Quantum free energy of a tilted Mexican hat at T = 1

With ħ and Boltzmann's constant 1, H = (p_x² + p_y²)/2 + V on the whole plane, and V = −(1/2)x² + x − (1/2)y² + (x² + y²)². Bound F = −T ln Z, where Z = tr e^(−H/T).

Bounds are rounded outwards (lower ones down, upper ones up), and the gaps between them come from the printed numbers, unless stated otherwise.

Expanded, V = x⁴ + 2x²y² + y⁴ − (1/2)x² − (1/2)y² + x.

Take a Gaussian state centred at (−1/4, 0) with covariances [5/16, 0; 0, 5/16] in position and [4/3, 0; 0, 4/3] in momentum. By Wick, ⟨x⁴⟩ = 53/128, ⟨x²y²⟩ = 15/128, ⟨y⁴⟩ = 75/256, ⟨x²⟩ = 3/8 and ⟨y²⟩ = 5/16, so ⟨H⟩ = 4/3 + 53/128 + 15/64 + 75/256 − 3/16 − 5/32 − 1/4 = 1291/768. The covariances' product has eigenvalues (n + ½)² = 5/12, 5/12, and those Bose occupations give the entropy S = Σ[(n + 1)ln(n + 1) − n ln n] ≈ 0.8721. Any state has ⟨H⟩ − TS ≥ F (Gibbs–Bogoliubov), so F ≤ 0.8089.

Oscillator states |n,m⟩ of frequencies 2 and 2 about (−1/4, 0) have ⟨H⟩ = (3/8)n² + (1/2)nm + (3/8)m² + (25/16)n + (23/16)m + 281/256, whose lowest values are 1.098, 2.910, 3.035, 5.348, 5.473, 5.723. By Peierls's inequality their Boltzmann factors sum to at most Z, so all those with n, m ≤ 17 together give F ≤ 0.8005.

From below, V = (3/2)x² + (3/2)y² + x − 1 + P with P = (x² + y² − 1)² ≥ 0. Dropping P lowers every level, and leaves a harmonic well with floor −7/6 at (−1/3, 0) and ω² = 3, 3. The floor plus Σ T ln(2 sinh(ω/2T)), about −1.1667 + 0.6713 + 0.6713, gives F ≥ 0.1759.

Golden–Thompson, tr e^(A+B) ≤ tr e^A e^B, puts F above its classical value: Z ≤ (T/2π) ∫e^(−V/T). The first factor is 0.159155, and interval arithmetic puts the integral at most 4.4528, so F ≥ 0.3443.

Jensen's inequality for paths about their centroid (Feynman–Hibbs) smears V with variance 1/(12T) = 1/12 into x⁴ + 2x²y² + y⁴ + (1/6)x² + (1/6)y² + x − 1/36. The same formula then bounds Z from below, with an integral of at least 2.9805, so F ≤ 0.7458.

Another split, picked for its gap in a larger basis, is V = (13/2)x² + (13/2)y² + x − 49/4 + P with P = (x² + y² − 7/2)². Now keep P, and let Π project on the harmonic well's states of few quanta. The levels of ΠHΠ bound F from above. Replacing P by the smaller PΠ(ΠPΠ)⁻¹ΠP (Bazley–Fox) bounds it from below, and changes only finitely many harmonic levels, so the rest sum exactly. Gaps are relative to the estimated mean energy above V's minimum, Δ ≈ 2.37.
quanta | states | F ≥ | F ≤ | gap/Δ | time
1 | 3 | −2.828 | 1.463 | 181% | <0.01 s
2 | 6 | −0.357 | 0.971 | 56% | <0.01 s
4 | 15 | 0.704 | 0.739 | 1.5% | <0.01 s
6 | 28 | 0.71858 | 0.71921 | 0.027% | 0.01 s
8 | 45 | 0.71865 | 0.71882 | 0.0072% | 0.02 s
12 | 91 | 0.7186717 | 0.7186730 | 5.5×10⁻⁵% | 0.04 s
16 | 153 | 0.7186718 | 0.7186719 | 4.2×10⁻⁶% | 0.08 s
With 15 states the first levels lie in [1.043, 1.047], [2.78, 2.88], [2.86, 2.96], [4.92, 5.01], [4.92, 5.01], [5.34, 5.45]. With the first split, 45 states would leave an unrounded gap of 0.089% of Δ. That split's harmonic bound beats the first row's lower bound.

These are the bounds on F over a range of temperatures, with each simple method's parameters chosen anew.
T | harmonic: F ≥ | classical: F ≥ | 153 states | Gaussian: F ≤ | Peierls: F ≤ | Hibbs: F ≤
2 | −1.523 | −0.986 | [−0.725, −0.724] | −0.543 | −0.594 | −0.717
1 | 0.175 | 0.344 | [0.718, 0.719] | 0.809 | 0.801 | 0.746
1/2 | 0.570 | 0.464 | [1.018, 1.019] | 1.074 | 1.071 | 1.124
1/4 | 0.617 | 0.221 | [1.044, 1.045] | 1.094 | 1.091 | 1.540